Which of these lower bounds are real? 6 electrons in 5 orbitals of ethynol with its C2–O bond stretched to 3.35 Å

Ethynol (C₂H₂O, SMILES C#CO, with its heavy atoms numbered from the left), with its C2–O bond stretched from 1.30 to 3.35 Å. Bond lengths in Å: C1–C2 1.20. We keep 6 electrons in 5 atom-centred combinations of RHF/6-31G orbitals, and freeze the other 16. They are 1 = sp(C2→O), 2 = p(O→C2), 3 = pz(O), 4 = pz(C1), 5 = pz(C2).
H = Σ h_pq E_pq + ½ Σ (pq|rs) (E_pq E_rs − δ_qr E_ps), where E_pq = a†_p↑ a_q↑ + a†_p↓ a_q↓. It is defined by these rounded integrals, in millihartree, with h_pq = h_qp and (pq|rs) = (qp|rs) = (rs|pq). Any others are small, and are set to zero.
h11 = −1947, h22 = −2416, h33 = −2436, h44 = −1363, h55 = −1722, h12 = 25, h34 = −1, h35 = 1, h45 = −167
(11|11) = 652, (11|22) = 198, (11|33) = 183, (11|44) = 296, (11|55) = 558, (22|22) = 745, (22|33) = 693, (22|44) = 121, (22|55) = 167, (33|33) = 797, (33|44) = 114, (33|55) = 156, (44|44) = 632, (44|55) = 350, (55|55) = 639
(12|12) = 2, (14|14) = 5, (15|15) = 67, (23|23) = 38, (45|45) = 5
(11|12) = −11, (11|45) = −16, (22|12) = −15, (22|45) = −2, (33|12) = −14, (33|35) = −2, (44|12) = −5, (44|45) = −9, (55|12) = −10, (55|45) = −8
(14|15) = −9, (15|25) = 2

Several shortcuts offer a lower bound on the lowest singlet level without proving a gap. The aim is to refute each with a trial state, or else to prove it properly. The exact low levels and their states were computed first, by diagonalization. No proof relies on them, but they were used to pose the problem, and help to choose where to start, which bounds to try or keep and when to stop. A ket such as |2u2d0⟩ is the normalized, spin-adapted configuration with those occupations n1, n2, …, where u and d are single electrons that raise and lower the running spin by ½ (Condon–Shortley phases, creators in orbital order). Numbers are shown rounded, so 0.00 need not be exactly zero, and bounds are rounded outwards. Any number whose inputs aren't all shown comes from unrounded values, and a list of the lowest or largest may stop within a tie.

Setting up
E₁ ≤ E₂ ≤ … are the levels of H on the 50 singlet configurations of 6 electrons.
Measure energies from ⟨2u2d0|H|2u2d0⟩ = −7686. The mean field of |2u2d0⟩, F_pq = h_pq + Σ_r n_r [(pq|rr) − ½(pr|rq)], has F11 = −438.5, F22 = −180.5, F33 = −485, F44 = −111, F55 = 153.5, F12 = −26.5 and F45 = −196.5, with the rest at most 1 in size.
The lowest diagonal energies:
  |2u2d0⟩ at 0
  ⟨22ud0|H|22ud0⟩ = F22 − F33 + ½(22|22) − (22|33) + ½(23|23) = −180.5 + 485 + ½·745 − 693 + ½·38 = 3 (pz(O) → p(O→C2))
  |u2dud⟩ at 75
  ⟨ud2ud|H|ud2ud⟩ = F55 − F11 − (11|55) + 1.5(12|12) + ½(15|15) + 1.5(45|45) = 153.5 + 438.5 − 558 + 1.5·2 + ½·67 + 1.5·5 = 78 (sp(C2→O) → pz(C2))
  |uu2dd⟩ at 136, |u2udd⟩ at 137

A trial state for E₁
Let ψ be the normalized lowest state in a trial space of selected configurations, with the mean μ (an upper bound), the residual r = (H − μ)ψ and the variance σ² = |r|². Select |2u2d0⟩, |2u20d⟩, |0u2d2⟩, |u22d0⟩, |0u22d⟩, |u02d2⟩, |2uudd⟩, |2ud20⟩ and |2udud⟩. Then μ = −117.97 and σ² = 960. Here ψ = 0.87|2u2d0⟩ + 0.48|2u20d⟩ − 0.13|0u2d2⟩ − 0.05|u22d0⟩ + 0.02|0u22d⟩ + …. The trial space holds the lowest configuration and all that couple to it. It was picked from nine simple trial spaces, favouring those for which the exact level shows that shortcuts fail. If the first level is E and the second is at least β > μ, then ⟨(H − E)(H − β)⟩ ≥ 0 gives Temple's bound E ≥ μ − σ²/(β − μ), whose last term is the loss.

The shortcuts (none of them proved, with Δ = H_ff − μ)
  (a) Temple's formula with the second Ritz value: β = 270 gives −117.97 − 960/388 = −120.4
  (b) Temple's formula with the second diagonal energy: β = 3 gives −118.0 − 960/121 = −125.9
  (c) Weinstein's μ − σ, as some level lies within σ of μ: −118.0 − √960 = −149.0
  (d) Second order, doubled for safety, μ − 2 Σ r²/Δ: −118.0 − 2(31²/700 + 1.1²/1140 + 0.91²/1007 + …) = −120.7
  (e) The line through the lowest configuration's and ψ's variance and mean, at zero variance: −118.0·42600/(42600 − 960) = −120.7

What could they have missed?
A configuration with coupling r that lies Δ higher should lower a state by the gain √(Δ²/4 + r²) − Δ/2. The gains for ψ add up to 1.4, as if its residual lay 960/1.37 = 700 above μ, so any β much above 580 is suspect. But the residual can't warn of a state that ψ barely couples to. Each low configuration, less the gains from those above it:
  |2u2d0⟩: 0 − 122 = −122, with 0.87 in ψ
  |22ud0⟩: 3 − 121 = −118, with r = 0
  |u2dud⟩: 75 − 361 = −286, with r = −0.11
  |ud2ud⟩: 78 − 363 = −285, with r = 0
In fact the exact state has under 5% of its weight on ψ, and a large part on |u2dud⟩, so give that configuration a trial state of its own.

A trial state for E₁
Select |u2dud⟩. Then μ = 75.0 and σ² = 150000. Each addition cancels its share of σ², but brings new residuals.
Candidates to add:
  |u2d20⟩ (pz(C2) → pz(C1)): r = −271, Δ = 271, gain 167, share 49%
  |u2udd⟩: r = −54, Δ = 62, gain 31, share 2%
  |u2d02⟩ (pz(C1) → pz(C2)): r = −269, Δ = 290, gain 161, share 48%
This step's goal is to bring μ below −118. Steps of one configuration were tried first, but the best falls short of that. Add |u2d20⟩ and |u2d02⟩, the best two of these for μ. Then μ = −190.1 and σ² = 2900.

Hence E₁ ≤ −190.1, which is below −149. So (a), (b), (c), (d) and (e) are false.

A lower bound on E₃
Bounds on E₂, E₃, E₄ and E₅ were sought with four model spaces from a greedy search, and the one below was picked for a wide gap, favouring fewer states to follow. Gershgorin's theorem, with positive weights w, comes from a square (w_g c_f ± w_f c_g)² in the amplitudes of each two coupled configurations. Outside a chosen model space, it puts H above the diagonal matrix G_f = H_ff − R_f/w_f, with R_f = Σ |H_fg| w_g over the others outside. If the model space has m configurations, then by min-max level m + 1 is at least the lowest row G_f.
Take |u2dud⟩ and |ud2ud⟩ as the model space. Equal weights give:
  |2u2d0⟩: 0 − (192 to |2u20d⟩ + 67 to |0u2d2⟩ + 34 to |u22d0⟩ + 14 to 5 others) = −307
  |22ud0⟩: 3 − (194 to |22u0d⟩ + 67 to |02ud2⟩ + 9 to |02u2d⟩ + 6.7 to 4 others) = −274
The other 46 rows are at least −72. So E₃ ≥ −307. No weights can lift every row above a configuration's second-order energy, the lowest root of t = H_ff − Σ H_fg²/(H_gg − t), since each neighbour g needs w_g ≥ |H_fg| w_f/(H_gg − t). The lowest root, for |2u2d0⟩, is t = 0 − 192²/(233 − t) − 67²/(377 − t) − 34²/(441 − t) − … = −117. The true limit for weights is −121 (computed), the lowest level outside the model space if every coupling is made negative. To reach a target t, start at w = 1 and keep raising each weight to the first whole number above R_f/(H_ff − t).
Take the target t = −130, which bisection finds to be the highest multiple of 10 that weights of up to 10 reach. Two rows fall short, needing 307/130 = 2.4 for |2u2d0⟩ and 277/133 = 2.1 for |22ud0⟩. The weights settle at 9 for |2u2d0⟩; 7 for |22ud0⟩; 5 for |2u20d⟩; 4 for |22u0d⟩; 2 for |02ud2⟩ and |0u2d2⟩; 1 elsewhere. For example:
  |2u2d0⟩: 0 − (192·5 to |2u20d⟩ + 67·2 to |0u2d2⟩ + 48 to 6 others)/9 = −127
  |22ud0⟩: 3 − (194·4 to |22u0d⟩ + 67·2 to |02ud2⟩ + 16 to 5 others)/7 = −129
So E₃ ≥ −130.

Trial states for E₁
The eigenvalues θ₁ ≤ θ₂ ≤ … of H in a trial space of selected configurations (Ritz values) bound the levels from above. Their unit vectors φ_k, with the largest coefficient positive, have residuals r_k = (H − θ_k)φ_k outside that space. Select |u2dud⟩, |ud2ud⟩, |u2d20⟩ and |u2d02⟩, and follow two states. Their matrix's lower triangle:
  |u2dud⟩: 75
  |ud2ud⟩: 0, 78
  |u2d20⟩: −270.8, 0, 346
  |u2d02⟩: −269.4, 0, 5, 365
Then θ = (−190.1, 78.0) and |r|² = (2900, 150000). Here φ₁ = 0.82|u2dud⟩ + 0.41|u2d20⟩ + 0.39|u2d02⟩; φ₂ = 1.00|ud2ud⟩. Lehmann's bound is Temple's for m states at once. If level m + 1 is at least β > θ_m, then levels 1 to m are at least the eigenvalues, in order, of the matrix L_kl = θ_k δ_kl − r_k·r_l/√((β − θ_k)(β − θ_l)). With β = −130, which isn't above θ₂, there's no bound yet.
Large residuals:
  |2udud⟩: H_ff = 547, r₁ = 0.82·31 = 25, r₂ = 0
  |u2udd⟩: H_ff = 137, r₁ = −0.82·54 + 0.41·11 − 0.39·11 = −44, r₂ = 0
  |ud220⟩: H_ff = 353, r₁ = 0, r₂ = −268
  |ud202⟩: H_ff = 364, r₁ = 0, r₂ = −267
Add |ud220⟩ and |ud202⟩, the best two of these for the window on E₁. Then θ = (−190.1, −183.3) and |r|² = (2900, 6090). With β = −130, L11 = −190.1 − 2900/60.1 = −238.4, L22 = −183.34 − 6090/53.34 = −297.5 and L12 = 0. Its eigenvalues give E₁ ≥ −298 and E₂ ≥ −239. Choosing by |r₁| gives θ = (−196.795, 78.0), |r|² = (976, 150000), no bound. From here, aim for a window of at most 20 on E₁.
The largest |r| are 44 on |uu2dd⟩, 44 on |u2udd⟩ and 40 on |022ud⟩. Totals above each cut:
  above 30: four configurations, gain 5.8, 9.6, share 66%, 78%
  above 20: seven configurations, gain 6.7, 11, share 89%, 93%
  above 10: 11 configurations, gain 7.0, 11, share 99.8%, 99.96%
Here the gains are second-order estimates, and the shares are parts of |r|², for each state in turn. This step's goal is to bring the window on E₁ below 18.4. Of the cuts on |r| that were tried (30 and 20), take the highest that meets the goal. Add all above 30, and then any whose new residuals are above it, which takes the trial space from six to 13 configurations. Then θ = (−196.2, −195.9) and |r|² = (861, 954). With β = −130, L11 = −196.16 − 861/66.2 = −209.2, L22 = −195.95 − 954/65.95 = −210.42 and L12 = 0. Its eigenvalues give E₁ ≥ −210.5 and E₂ ≥ −209.2.

Result
The states that were shown but not kept give E₁ ≤ −196.7.
So E₁ lies in [−210.5, −196.7], a window of 13.8.
  (a) −120.4: false, by at least 76
  (b) −125.9: false, by at least 70
  (c) −149.0: false, by at least 47
  (d) −120.71: false, by at least 75
  (e) −120.7: false, by at least 76
Diagonalization gives E₁ = −198.01 and E₂ = −197 (computed).

A second case: two C–C π bonds of ethynol with its C1–C2–O angle at 160°

Ethynol (C₂H₂O, SMILES C#CO, with its heavy atoms numbered from the left), with its C1–C2–O angle set to 160°. It lies in the xy plane. Bond lengths in Å: C1–C2 1.20. We keep 4 electrons in 4 localized RHF/def2-SVP orbitals, and freeze the other 18. Filled in the mean field: 1 = π(C1–C2), 2 = πz(C1–C2). Empty: 3 = π*(C1–C2), 4 = πz*(C1–C2).
Now H has these integrals:
h11 = −1780, h22 = −1776, h33 = −1400, h44 = −1372, h13 = 2, h24 = 14
(11|11) = 486, (11|22) = 446, (11|33) = 487, (11|44) = 450, (22|22) = 488, (22|33) = 451, (22|44) = 482, (33|33) = 517, (33|44) = 473, (44|44) = 513
(12|12) = 20, (13|13) = 136, (14|14) = 15, (23|23) = 14, (24|24) = 130, (34|34) = 20
(11|13) = −13, (11|24) = −11, (22|13) = 6, (22|24) = 6, (33|13) = −5, (33|24) = −4, (44|13) = −20, (44|24) = −23
(12|14) = −2, (12|23) = 1, (12|34) = 18, (13|24) = 105, (14|23) = 14, (14|34) = −3

Several shortcuts offer a lower bound on the lowest singlet level without proving a gap. The aim is to refute each with a trial state, or else to prove it properly. Again the exact levels and states were used to pose the problem, and help to choose where to start and when to stop.

Setting up
E₁ ≤ E₂ ≤ … are the levels of H on the 20 singlet configurations of 4 electrons.
Measure energies from ⟨2200|H|2200⟩ = 2h11 + 2h22 + (11|11) + (22|22) + 4(11|22) − 2(12|12) = −2·1780 − 2·1776 + 486 + 488 + 4·446 − 2·20 = −4394. The mean field of |2200⟩ has F11 = −422, F22 = −416, F33 = 326 and F44 = 347.
The lowest diagonal energies:
  |2200⟩ at 0
  ⟨2ud0|H|2ud0⟩ = F33 − F22 − (22|33) + 2(23|23) = 326 + 416 − 451 + 2·14 = 319 (πz → π*)
  ⟨u20d|H|u20d⟩ = F44 − F11 − (11|44) + 2(14|14) = 347 + 422 − 450 + 2·15 = 349 (π → πz*)
  |u2d0⟩ at 533

A trial state for E₁
Select |2200⟩ and |uudd⟩. Their matrix's lower triangle:
  |2200⟩: 0
  |uudd⟩: −157.6, 962.5
Then μ = −25.15 and σ² = 29700. Here ψ = 0.99|2200⟩ + 0.16|uudd⟩. The trial space holds the lowest configuration and the one that couples to it most. It was picked from eight simple trial spaces, favouring those for which the exact level shows that shortcuts fail.

The shortcuts (none of them proved, with Δ = H_ff − μ)
  (a) Temple's formula with the second Ritz value: β = 988 gives −25.2 − 29700/1013 = −54.5
  (b) Temple's formula with the second diagonal energy: β = 319 gives −25.15 − 29680/344 = −111.4
  (c) Weinstein's μ − σ, as some level lies within σ of μ: −25.15 − √29680 = −197.4
  (d) Second order, μ − Σ r²/Δ, as if it overshot: −25.2 − (106²/848 + 100²/884 + 85²/773 + …) = −60.2
  (e) The line through the lowest configuration's and ψ's variance and mean, at zero variance: −25.15·74800/(74800 − 29700) = −41.7

What could they have missed?
The gains for ψ add up to 35, as if its residual lay 29700/34.6 = 860 above μ, so any β much above 830 is suspect. Each low configuration, less the gains from those above it:
  |2200⟩: 0 − 85 = −85, with 0.99 in ψ
  |2ud0⟩: 319 − 11 = 308, with r = 0
  |u20d⟩: 349 − 8 = 341, with r = 0
  |u2d0⟩: 533 − 250 = 283, with r = −0.97

To second order, E₁ ≈ −60. So try to prove E₁ > −197.4, which takes a lower bound on E₁.

A lower bound on E₁
The bootstrap bounds an operator from below by writing it, at fixed electron number and spin, as a constant plus spin-summed squares |O|² = O†O of combinations of aa, a†a† or a†a (the P, Q and G conditions). Its certificates are checked exactly but not printed. The bootstrap of H itself gives E₁ ≥ −63.4. Below, S_pq = ½ a†_p σ a_q is a spin density. In |2200⟩ the squares add up to 63.4, with 50 from densities, 8 from spin densities, 3 from hole pairs and the rest from electron pairs. That includes 50 from 179|E_13 + E_24 + 0.3E_31 + 0.3E_42 + …|² and 7.3 from 91|S_24 + S_13 − 0.2S_31 − 0.2S_42 + …|².

Hence E₁ ≥ −63.4, which is above −111.4. So (b) and (c) are true.

To second order, E₁ ≈ −60. So try to prove E₁ < −41.7, which takes an upper bound on E₁.

Improving the trial state for E₁
Candidates to add:
  |2002⟩ (πz² → πz*²): r = 0.988·130 − 0.158·182 = 99.7, Δ = 884, gain 11, share 33.5%
  |udud⟩ (π πz → π* πz*): r = −0.988·119 + 0.158·205 = −85.2, Δ = 773, gain 9.3, share 24%
  |0220⟩ (π² → π*²): r = 0.988·136 − 0.158·182 = 106, Δ = 848, gain 13, share 38%
  |0202⟩: r = 0.988·15 + 0.158·24 = 18.6, Δ = 792, gain 0.44, share 1%
This step's goal is to bring the upper bound on E₁ below −41.8. Steps of one configuration were tried first, but the best falls short of that. Add |2002⟩ and |0220⟩, the best two of these for μ. Then μ = −51.098 and σ² = 8920.

Hence E₁ ≤ −51, which is below −41.7. So (e) is false.

To second order, E₁ ≈ −60. So try to prove E₁ < −54.5, which takes an upper bound on E₁.

Improving the trial state for E₁
Candidates to add:
  |udud⟩: r = −77.2, Δ = 799, gain 7.4, share 67%
  |0022⟩ (π² πz² → π*² πz*²): r = −50, Δ = 1783, gain 1.4, share 28%
Add |udud⟩, the best one of these for μ. Then μ = −58.97 and σ² = 3920. Instead, |0022⟩ gives μ = −52.5, σ² = 6760.

Hence E₁ ≤ −58.9, which is below −54.5. So (a) is false.

To second order, E₁ ≈ −61.5. So try to prove E₁ < −60.2, which takes an upper bound on E₁.

Improving the trial state for E₁
The largest |r| are 58 on |0022⟩, 14 on |0202⟩ and 13 on |2020⟩. Add all above 50, which takes the trial space from five to six configurations. Then μ = −60.87 and σ² = 610.

Hence E₁ ≤ −60.8, which is below −60.2. So (d) is false.

Result
So E₁ lies in [−63.4, −60.8], a window of 2.6.
  (a) −54.5: false, by at least 6.3
  (b) −111.397: true, with at least 47 to spare
  (c) −197.4: true, with at least 134 to spare
  (d) −60.211: false, by at least 0.58
  (e) −41.7: false, by at least 19
Diagonalization gives E₁ = −61.63 and E₂ = 307 (computed). So (b) reached a true bound from a false β.